Building a superpotential for a rounded cone, one function at a time

In the continuum in three dimensions, H = −∇² + V(r) (ħ = 1, mass ½), with V(r) = √(1 + r²). Bound the lowest level E with ℓ = 3 and with ℓ = 6 by factorizing H. Errors are relative to the kinetic energy.

Bounds are rounded outwards (lower ones down, upper ones up). Errors come from the printed numbers, unless stated otherwise.

For ℓ = 3 and any φ(r), let A = d/dr − 4/r + φ. On reduced radial functions H = A†A + L, where L = V + φ′ + 8φ/r − φ², so E ≥ inf L (Barta), as A†A ≥ 0. If the solution of Au = 0 has a finite norm and energy, it gives the upper bound ⟨L⟩. Maximizing inf L is a convex problem. Of 32 candidate terms, each step adds the one that does best and can be rounded and proved in interval arithmetic, with near ties going to the shorter formula. A few of the others, picked by rank, are compared with it, using unrounded and uncertified optima. The tables give each step's bounds, L at a few radii, and the time to round and prove the lower bound. Errors are measured from the middle of the node count's interval.

1. Alone, r e^(−0.1r) leaves an error of 2.5%. Using r/√(25 + r²) instead would make it 1.4 times as large, and using √r instead would make it 2.5 times as large. With φ = 0.52r e^(−0.1r), L = √(1 + r²) + 4.68e^(−0.1r) − 0.052r e^(−0.1r) − 0.2704r²e^(−0.2r) ≥ 5.164, tightest at r ≈ 3.5.
2. Adding r e^(−0.04r²) removes 95% of the error. That gain would be 94% as large with r/(25 + r²), under 1% with e^(−r) and under 1% with a constant. With φ = 0.612r e^(−0.1r) − 0.1018r e^(−0.04r²), L = √(1 + r²) + 5.508e^(−0.1r) − 0.0612r e^(−0.1r) − 0.374544r²e^(−0.2r) − 0.9162e^(−0.04r²) + 0.008144r²e^(−0.04r²) + 0.1246032r²e^(−0.02r(5 + 2r)) − 0.01036324r²e^(−0.08r²) ≥ 5.2022, tightest at r ≈ 2.6 and 4.3.

A validated node count gives 5.20439 < E < 5.20440, with a kinetic energy near 1.64.
step | lower | error | upper | error | L(1) | L(2.5) | L(3.4) | L(4.3) | L(6) | time
1 | 5.164 | 2.5% | u ∉ L² | – | 5.380 | 5.211 | 5.166 | 5.198 | 5.548 | 10 ms
2 | 5.2022 | 0.13% | u ∉ L² | – | 5.2623 | 5.2024 | 5.2033 | 5.2023 | 5.2576 | 40 ms

At step 2 the dual optimum (uncertified), the lowest-energy distribution that these terms can't rule out, puts probabilities 0.504 and 0.496 at r ≈ 2.57 and 4.28. Its ⟨r⟩ ≈ 3.42 and ⟨V⟩ ≈ 3.57 compare with the true 3.42 and 3.57.

For ℓ = 6, L = V + φ′ + 14φ/r − φ².

1. Alone, r/√(25 + r²) leaves an error of 3.2%. Using √r instead would make it 1.1 times as large, and using √(1 + r) instead would make it 1.5 times as large. With φ = 2.2r/√(25 + r²), L = √(1 + r²) + 33/√(25 + r²) − 4.84r²/(25 + r²) − 2.2r²/(25 + r²)^(3/2) ≥ 7.189, tightest at r ≈ 4.9. Here u = r⁷ exp(−2.2√(25 + r²)).
2. Adding r e^(−0.05r) removes 62% of the error. That gain would be 66% as large with r/√(400 + r²). With φ = 0.8r/√(25 + r²) + 0.259r e^(−0.05r), L = √(1 + r²) + 3.885e^(−0.05r) − 0.01295r e^(−0.05r) − 0.067081r²e^(−0.1r) + 12/√(25 + r²) − 0.4144r²e^(−0.05r)/√(25 + r²) − 0.64r²/(25 + r²) − 0.8r²/(25 + r²)^(3/2) ≥ 7.235, tightest at r ≈ 5.1. Here u = r⁷ exp(−0.8√(25 + r²) + 103.6e^(−0.05r) + 5.18r e^(−0.05r)).
3. Adding r/(25 + r²) removes 98% of the error. That gain would be 98% as large with r e^(−0.5r). With φ = −2r/√(25 + r²) + 0.6416r e^(−0.05r) + 4.873r/(25 + r²), φ′ = −50/(25 + r²)^(3/2) + 0.03208(20 − r)e^(−0.05r) − 4.873(5 + r)(r − 5)/(25 + r²)² and L ≥ 7.26267, tightest at r ≈ 3.8 and 5.7.

A validated node count gives 7.263228 < E < 7.263229, with a kinetic energy near 2.35.
step | lower | error | upper | error | L(3) | L(3.8) | L(4.8) | L(5.8) | L(7) | time
1 | 7.189 | 3.2% | 7.2700 | 0.29% | 7.441 | 7.284 | 7.191 | 7.254 | 7.533 | 10 ms
2 | 7.235 | 1.2% | 7.26388 | 0.028% | 7.327 | 7.281 | 7.239 | 7.251 | 7.359 | 30 ms
3 | 7.26267 | 0.024% | u ∉ L² | – | 7.26404 | 7.26271 | 7.26298 | 7.26268 | 7.26827 | 60 ms

At step 3 the dual optimum (uncertified), the lowest-energy distribution that these terms can't rule out, puts probabilities 0.50 and 0.50 at r ≈ 3.9 and 5.7. Its ⟨r⟩ ≈ 4.80 and ⟨V⟩ ≈ 4.91 compare with the true 4.81 and 4.91.